Frustrating spins 1/2 on a polyhedron of 4 triangles and 8 quadrilaterals

All 12 sites have spin s = 1/2. H = Σ J Sᵢ·Sⱼ over 22 bonds:
J = 2 on 1–2, 1–4, 1–8, 2–3, 3–4, 3–6, 5–10, 7–12, 9–10, 9–12, 10–11, 11–12
J = −1 on 2–4, 2–7, 4–5, 6–11, 8–9, 9–11
J = x on 5–6, 5–8, 6–7, 7–8
As x rises from 0, bound the first point x* at which the ground state's total spin changes.

Bounds are rounded outwards (lower ones down, upper ones up), and the intercepts and slopes of the states' lines are rounded up. Percentages come from the printed bounds.

Write H = A + xB. For x ≤ 0, Lieb–Mattis applies to the sublattices {1,3,10,12} and {2,4…9,11}, of spins 4×1/2 = 2 and 8×1/2 = 4, so S = 2. Let E be the lowest energy with S = 2, and F that of the other 6 sectors. Certified diagonalization (<0.1 s) gives, at x = 0:
S | multiplets | energy ≥ | slope ⟨B⟩ ≤
0 | 132 | −9.525 | −1.301
1 | 297 | −9.935 | −0.779
2 | 275 | −10.926 | 0.750
3 | 154 | −7.949 | 0.924
4 | 54 | −4.678 | 0.965
5 | 11 | −0.180 | 1.001
The one sector left out has energy ≥ 4.499.

Split B into solvable pieces, with S(…) summing spins:
  S(5,7)·S(6,8) ≥ −1×(1 + 1) = −2
So B ≥ −2. By Weyl, F ≥ −9.935 − 2x while E's state at x = 0 gives E ≤ −10.925 + 0.75x, so x* ≥ 0.99/2.75 ≥ 0.360.

E and F are concave, so they lie above their chords and below their states' lines ⟨A⟩ + x⟨B⟩. The spin holds while one of E's lines is under F's chords, and has changed once one of F's lines is under E's chords. A coarse scan first finds the spin changed at x = 1, so start there.
x = 1: E ≥ −10.318 with line −10.713 + 0.397x, and F ≥ −11.067 (S = 0) with line −9.348 − 1.718x.
  −10.925 + 0.75x minus F's chord is −0.99 at 0 and 0.892 at 1, so x* ≥ 1×0.99/1.882 ≥ 0.52.
  −9.348 − 1.718x minus E's chord is 1.578 at 0 and −0.748 at 1, so x* ≤ 1×1.578/2.326 ≤ 0.68.
x = 0.6: E ≥ −10.518 with line −10.871 + 0.59x, and F ≥ −10.496 (S = 1) with line −9.875 − 1.032x.
  [0, 0.6] is safe: at worst, at 0.6, −10.517 < −10.496.
  −10.871 + 0.59x minus F's chord is −0.021 at 0.6 and 0.786 at 1, so x* ≥ 0.6 + 0.4×0.021/0.807 ≥ 0.6104.
  −9.875 − 1.032x minus E's chord is 0.0238 at 0.6 and −0.589 at 1, so x* ≤ 0.6 + 0.4×0.0238/0.6128 ≤ 0.6156.
x = 0.618: E ≥ −10.5072 with line −10.8674 + 0.583x, and F ≥ −10.5138 (S = 1) with line −9.8731 − 1.0365x.
  −10.8674 + 0.583x minus F's chord is −0.0216 at 0.6 and 0.006694 at 0.618, so x* ≥ 0.6 + 0.018×0.0216/0.028294 ≥ 0.6137.
  −9.8731 − 1.0365x minus E's chord is 0.023 at 0.6 and −0.006457 at 0.618, so x* ≤ 0.6 + 0.018×0.023/0.029457 ≤ 0.6141.

So 0.6137 ≤ x* ≤ 0.6141. The width is 0.065% of the lower end, and Weyl's bound reached 59% of that end. To first order in x, S = 1 would cross at (−9.935 + 10.926)/(0.75 + 0.779) ≈ 0.648. Classical spins start to cant near 0.571. Further diagonalization finds a ground state with S = 1 at x = 0.616; S = 0 at x = 1, 1.5, 2, 3, 5 and 10.